One electron on the bare nuclei of C₃H₆S (SMILES C/C=C/S)

The 10 nuclei of C₃H₆S are fixed by this idealized Z-matrix, in bohr and degrees:
C1
C2 C1 2.8
C3 C2 2.55 C1 124
S4 C3 3.25 C2 121 C1 180
H5 C1 2.05 C2 110 C3 −120
H6 C1 2.05 C2 110 C3 120
H7 C1 2.05 C2 112 C3 0
H8 C2 2.05 C1 116 H5 60
H9 C3 2.05 C2 121 C1 0
H10 S4 2.55 C3 99 C2 180
One nonrelativistic electron in ℝ³ has H = −½Δ − Σ Zᵢ/rᵢ in atomic units. We enclose the deepest levels of this ion, C₃H₆S³⁹⁺.

Bounds are rounded outwards (lower ones down, upper ones up). Percentages come from the printed numbers.

Near a nucleus Z, the other 9 attract by Φ + U₁ + U₂ + …, where the multipole Uₗ has the angular mean square (Mₗrˡ)²/(2l+1), so M₁ is the field. Its 1s level should be near e = −Z²/2 − Φ. Distances are shown rounded, but all sums use them unrounded.
S4: Φ = 6/7.72 + 6/5.06 + 6/3.25 + 2×1/8.83 + 1/8.24 + 1/5.35 + 1/4.58 + 1/2.55 ≈ 4.954, so e ≈ −132.954. The fields, 0.57 from C3, 0.23 from C2, 0.15 from H10, 0.10 from C1 and 5 more, combine to M₁ = 0.956; M₂ = 0.221 and M₃ = 0.071.

Cutting space into disjoint balls and their exterior, with Neumann conditions, lowers every level. For a nucleus alone in a ball of radius d, the slopes of hydrogen's regular s and p solutions at Zd give floors, in units of Z²: S (d = 1) has its first two levels above −0.501×256 and −0.126×256; C (d = 0.7) has no level under −0.522×36; H (d = 0.6) has no level under −2.557. In S4's ball the others attract by at most Σ Z/(distance − 1) ≈ 6/6.72 + 6/4.06 + 6/2.25 + 2×1/7.83 + 1/7.24 + 1/4.35 + 1/3.58 + 1/1.55, which rounds up to 6.6. The exterior's potential is harmonic, so it is lowest on some ball's surface. For each ball, here are that attraction, the floors under its first two levels, and the floor under the potential on its surface.
ball | others | first | second | surface
C1 | 9.5 | −28.3 | – | −18.1
C2 | 11.9 | −30.7 | – | −20.5
C3 | 13.0 | −31.8 | – | −21.6
S4 | 6.6 | −134.9 | −38.9 | −22.6
H9 (the worst H) | 12.3 | −14.9 | – | −14.0
So at most one level lies under ρ = −38.9, set by S4's second level, and the ground energy is at least −134.9, against −800 for the united atom. The balls tried give no ρ a full hartree above the 1s levels of C, so those aren't enclosed.

With that count, Temple's lower bound lies about σ²/(−38.9 − e) under the energy of a trial function with variance σ². A plain 1s has σ² ≈ M₁²/Z² + 9M₂²/2Z⁴ + 45M₃²/Z⁶. The factor 1 + Σ Uₗ(1/(lZ²) + r/((l+1)Z)), over l ≤ L, cancels those multipoles and gains about 9M₁²/4Z⁴ + 15M₂²/2Z⁶ + 525M₃²/8Z⁸.
S4: σ² ≈ 0.956²/256 + 0.221²/14564 + 0.071²/372827 ≈ 0.0036, and with every remainder bounded it is at most 0.0036, costing 0.0036/94.1 = 3.8×10⁻⁵. Polarizing gains 3.1×10⁻⁵ + 2.2×10⁻⁸ + 7.7×10⁻¹¹, and leaves σ² ≤ 3.6×10⁻⁶, 2.2×10⁻⁸, 7.3×10⁻⁹ for L = 1, 2, 3.

Temple's and Ritz's bounds take 80 ms of interval arithmetic. The table has the level's enclosure without polarization, its widths before rounding as L grows, and the best enclosure.
level | near | L=0 | widths at L=1, 2, 3 | best | width/Φ
1 | S4 | [−132.954316, −132.954277] | 4×10⁻⁸, 2×10⁻¹⁰, 8×10⁻¹¹ | [−132.954308947, −132.954308946] | 2×10⁻⁸%

To more digits S4's e is in [−132.9542776, −132.9542775], so level 1 lies between 3.13×10⁻⁵ and 3.15×10⁻⁵ below it. The balls' −134.9 was 1.5% too low.